The vorticity at which a superconducting disc nucleates in a uniform field

The linearized Ginzburg–Landau operator H = (−i∇ − A)² acts on the continuum disc r < 1, with ∂ψ/∂r = 0 at r = 1. The field is B = 6, plus a line of 0.5 flux quanta at the centre, where ψ vanishes, so A_φ = 0.5/r + 3r. Which angular factor e^(imφ) has the lowest level E, and what is E?

Bounds, including those on the potential, are rounded outwards (lower ones down, upper ones up). Gaps come from the printed numbers.

The enclosed flux is Φ = 0.5 + 3r² quanta, and sector m has the potential (m − Φ)²/r². Since 0.5 ≤ Φ ≤ 3.5, any m < 0 or m > 4 has a higher potential everywhere than the nearer of those two, and can't be lowest. Put x = r² and write the radial function as r^|m − 0.5| f(x). For f > 0 obeying the boundary conditions, a sector's lowest level lies within the range of Hf/f (Barta). When its numerator and denominator are expanded in x^j(1 − x)^(n − j), with n the larger degree, Hf/f is a weighted mean of the ratios of their coefficients. Numerical solutions suggest separating the sectors at 3.

The potential alone exceeds 5.9 for m = 0.

m = 2: Hf = −4x f″ − 10f′ − (9 − 9x)f, with f′(1) = −(3/4)f(1).
  f = 32 − 36x + 22x² − 7x³ + x⁴, f′ = −36 + 44x − 21x² + 4x³,
  Hf/f = (72 − 4x − 144x² + 173x³ − 72x⁴ + 9x⁵)/(32 − 36x + 22x² − 7x³ + x⁴).
The ratios are 72/32 ≈ 2.25, 356/124 ≈ 2.87, 560/198 ≈ 2.83, 437/163 ≈ 2.68, 186/69 ≈ 2.70, 34/12 ≈ 2.83, all below 3.

m = 1: Hf = −4x f″ − 6f′ − (3 − 9x)f, with f′(1) = −(1/4)f(1).
  f = 40 − 41x + 29x² − 10x³ + 2x⁴, f′ = −41 + 58x − 30x² + 8x³,
  Hf/f = (126 − 97x − 36x² + 147x³ − 96x⁴ + 18x⁵)/(40 − 41x + 29x² − 10x³ + 2x⁴).
The ratios are 126/40 ≈ 3.15, 533/159 ≈ 3.35, 836/265 ≈ 3.15, 717/231 ≈ 3.10, 332/105 ≈ 3.16, 62/20 ≈ 3.10, all above 3.

m = 3: Hf = −4x f″ − 14f′ − (15 − 9x)f, with f′(1) = −(5/4)f(1).
  f = 15 − 21x + 15x² − 6x³ + x⁴, f′ = −21 + 30x − 18x² + 4x³,
  Hf/f = (69 − 90x − 18x² + 121x³ − 69x⁴ + 9x⁵)/(15 − 21x + 15x² − 6x³ + x⁴).
The ratios are 69/15 ≈ 4.60, 255/54 ≈ 4.72, 312/81 ≈ 3.85, 217/63 ≈ 3.44, 104/25 ≈ 4.16, 22/4 ≈ 5.50, all above 3.

m = 4: Hf = −4x f″ − 18f′ − (21 − 9x)f, with f′(1) = −(7/4)f(1).
  f = 19 − 26x + 14x² − 3x³, f′ = −26 + 28x − 9x²,
  Hf/f = (69 + 101x − 294x² + 189x³ − 27x⁴)/(19 − 26x + 14x² − 3x³).
The ratios are 69/19 ≈ 3.63, 377/50 ≈ 7.54, 423/50 ≈ 8.46, 180/23 ≈ 7.83, 38/4 ≈ 9.50, all above 3.

So the ground state has m = 2. Polynomials fitted to flatten Hf/f about the numerical energies, checked exactly, for it and for m = 1, which lies about 0.443 higher:
degree | E ≥ | E ≤ | m = 1 level ≥ | ≤ | E's gap/splitting | seconds
3 | 2.43 | 3.00 | 2.95 | 3.35 | 1.3 | 0.008
4 | 2.702 | 2.761 | 3.155 | 3.193 | 0.13 | 0.01
6 | 2.73211 | 2.73245 | 3.17518 | 3.17541 | 7.7e-4 | 0.02
8 | 2.73228141 | 2.73228241 | 3.17529513 | 3.17529585 | 2.3e-6 | 0.04

The candidate sectors' lowest levels are about 9.175 (m = 0), 3.175 (m = 1), 2.732 (m = 2), 4.368 (m = 3) and 8.179 (m = 4). The commutator bound H ≥ B would claim 6, which is false here: it omits a boundary term.

The lowest sector as B is scaled, with the flux line fixed:
factor | m | lower | upper
0.3 | 1 | 0.9153 | 0.9154
0.55 | 1 | 1.2266 | 1.2267
0.85 | 1 | 2.3481 | 2.3482
1 | 2 | 2.7322 | 2.7323
1.1 | 2 | 2.9870 | 2.9871